Lehmann's bounds on two ¹Σg⁺ levels of two electrons on charges 1, 1/2 and 1 (line, R = 3 bohr)

Two electrons move in the continuum around fixed point charges: X(1), X(2) and X(3) lie on a line in that order, with spacing R, where R = 3. In atomic units Ĥ = h₁ + h₂ + 1/r₁₂, with h = −∇²/2 − 1/r_X(1) − (1/2)/r_X(2) − 1/r_X(3). Energies omit the Coulomb energy among the centres, 2·(1/2)/3 + 1/6 = 0.5. The point group is D∞h, of whose rotations about the z axis only multiples of 45° are used to sort the states. In the sector ¹Σg⁺ (totally symmetric), the levels are E₀ ≤ E₁ ≤ …, with each multiplet counted once. Enclose the lowest few together.

Energy bounds are rounded outwards (lower ones and ρ down, upper ones up), and certified gaps are rounded up. The height above E₀ and its percentage come from the printed bounds.

The states of h below −0.142 are counted by the eigenvalues above 1 of its Birman–Schwinger kernel. Expanding that in 1518 Sturmians, with a bound on the rest, shows that eigenvalue number 32 is at most 0.971, so there are only 31: 6×σg + 5×σu + 4×πu + 2×πg + 2×δg + δu + φu. Gaussian orbitals |i⟩ approximate those, and 2×πu + 2×σg + πg + 2×σu + δg more allow for correlation. Bounds on their residuals prove h ≥ Σ eᵢ|i⟩⟨i| − 0.142(1 − P), where P projects on all 43. These are the main ones used below, with their radius about the centre of charge, their mean inverse distance from each kind of centre (which shows where they sit) and their e:

orbital | √⟨r²⟩ | ⟨1/r_X(1)⟩ | ⟨1/r_X(2)⟩ | e
1σg | 2.92 | 0.53 | 0.46 | −0.8782
1σu | 3.29 | 0.61 | 0.34 | −0.8250
2σg | 3.00 | 0.42 | 0.60 | −0.5629
3σg | 5.5 | 0.22 | 0.24 | −0.3568
2σu | 6.5 | 0.22 | 0.20 | −0.3176
4σg | 7.3 | 0.19 | 0.22 | −0.2527

Without repulsion a configuration has its bare energy, the sum of its e. A state with an electron outside P is only known to lie above −0.8782 − 0.142 = −1.0202, a ceiling on every bound from these orbitals. Bazley's projection restores part of the repulsion: by Cauchy–Schwarz, 1/r₁₂ is at least the operator that is (Q r₁₂ Q)⁻¹ on a set Q of configurations and 0 elsewhere, so that replacement lowers every level.

Alone in Q, a configuration is lifted by 1/⟨r₁₂⟩, which is less than its true ⟨1/r₁₂⟩, while the others stay at their bare energies. The lowest few are:

sector | configuration | bare | ⟨r₁₂⟩ | bare + 1/⟨r₁₂⟩ | ⟨1/r₁₂⟩
¹Σg⁺ | (1σg)² | −0.8782 − 0.8782 = −1.7564 | 3.677 | −1.48 | 0.396
¹Σg⁺ | (1σu)² | −0.8250 − 0.8250 = −1.6500 | 4.040 | −1.40 | 0.419
¹Σg⁺ | 1σg 2σg | −0.8782 − 0.5629 = −1.4411 | 3.549 | −1.16 | 0.443
¹Σg⁺ | 1σg 3σg | −0.8782 − 0.3568 = −1.2350 | 5.827 | −1.06 | 0.224
¹Σg⁺ | 1σu 2σu | −0.8250 − 0.3176 = −1.1426 | 6.548 | −0.99 | 0.224
¹Σg⁺ | 1σg 4σg | −0.8782 − 0.2527 = −1.1309 | 7.252 | −0.99 | 0.187
¹Σg⁺ | (2σg)² | −0.5629 − 0.5629 = −1.1258 | 3.768 | −0.86 | 0.380

That projection supplies a ρ ≤ Eₙ. Take the lowest n Ritz functions ψ of K correlated Gaussians, with upper bounds λ and residuals r = (Ĥ − λ)ψ. If their matrix of (Ĥ − x)(Ĥ − ρ) has k negative eigenvalues, then at least k levels lie between x and ρ, so Eₙ₋ₖ > x. That is Lehmann's bound. Even with half its kinetic energy, h is certified to stay above −1.53. So with T the electrons' kinetic energy and any s > 0, Ĥ + c ≥ (T + s)/2 for c = 3.06 + s/2. Dividing the product by Ĥ + c gives a weighted bound, in which (ρ + c)μ takes the place of ‖r‖² when x is near λ, for a certified μ ≥ 2⟨r|(T + s)⁻¹|r⟩. For comparison, "one by one" estimates the gap from applying that to single functions from the top down, each taking as its ρ the better of the result for the level above and Bazley's bound on it.

¹Σg⁺ has 8·9/2 (σg⊗σg) + 7·8/2 (σu⊗σu) + 6·7/2 (πu⊗πu) + 3·4/2 (πg⊗πg) + 3·4/2 (δg⊗δg) + 1·2/2 (δu⊗δu) + 1·2/2 (φu⊗φu) = 99 configurations. With Q made from the lowest orbitals:

orbitals | size of Q | E₀ ≥ | E₁ ≥ | E₂ ≥
1 | 1 | −1.6500 | −1.4845 | −1.4411
2 | 2 | −1.5244 | −1.4411 | −1.2587
3 | 4 | −1.5219 | −1.2720 | −1.2350
5 | 5 | −1.5215 | −1.2703 | −1.2350
8 | 9 | −1.5204 | −1.2686 | −1.1426
12 | 16 | −1.5203 | −1.2657 | −1.0811
18 | 29 | −1.5198 | −1.2646 | −1.0796
31 | 54 | −1.5196 | −1.2632 | −1.0789
37 | 75 | −1.5188 | −1.2567 | −1.0760
43 | 99 | −1.5184 | −1.2539 | −1.0738

Take n = 2, ρ = −1.074, s = 1 and c = 3.56. In brackets is each Ritz value's gap to its weighted lower bound, with both rounded outwards:

K | λ₀ | λ₁ | seconds
8 | −1.5084 (0.0875) | −1.228 (0.316) | 0.7
16 | −1.5153 (0.0230) | −1.239 (0.106) | 1.4
32 | −1.5167 (0.0044) | −1.242 (0.018) | 3.0
64 | −1.51703 (0.00056) | −1.2434 (0.0020) | 8.3
128 | −1.517076 (0.000039) | −1.24350 (0.00019) | 26
256 | −1.5170787 (0.0000046) | −1.243505 (0.000023) | 93

At K = 256, the certified gaps compare with the estimates from the matrix's diagonal alone:

level | ‖r‖²/(ρ − λ) | unweighted gap | μ(ρ + c)/(ρ − λ) | weighted gap | one by one
E₀ | 0.00591/0.4430787 ≈ 0.013 | 0.014 | 8.06×10⁻⁷·2.486/0.4430787 ≈ 4.5×10⁻⁶ | 0.0000046 | 6.8×10⁻⁶
E₁ | 0.00495/0.169505 ≈ 0.029 | 0.030 | 1.47×10⁻⁶·2.486/0.169505 ≈ 2.2×10⁻⁵ | 0.000023 | 2.2×10⁻⁵

level | leading configurations (uncertified) | best enclosure | height above E₀
E₀ | (1σg)² 61%, (1σu)² 35% | [−1.5170833, −1.5170787] | —
E₁ | (1σu)² 37%, (1σg)² 30% | [−1.243528, −1.243505] | [0.2735507, 0.2735783] (±0.0050%)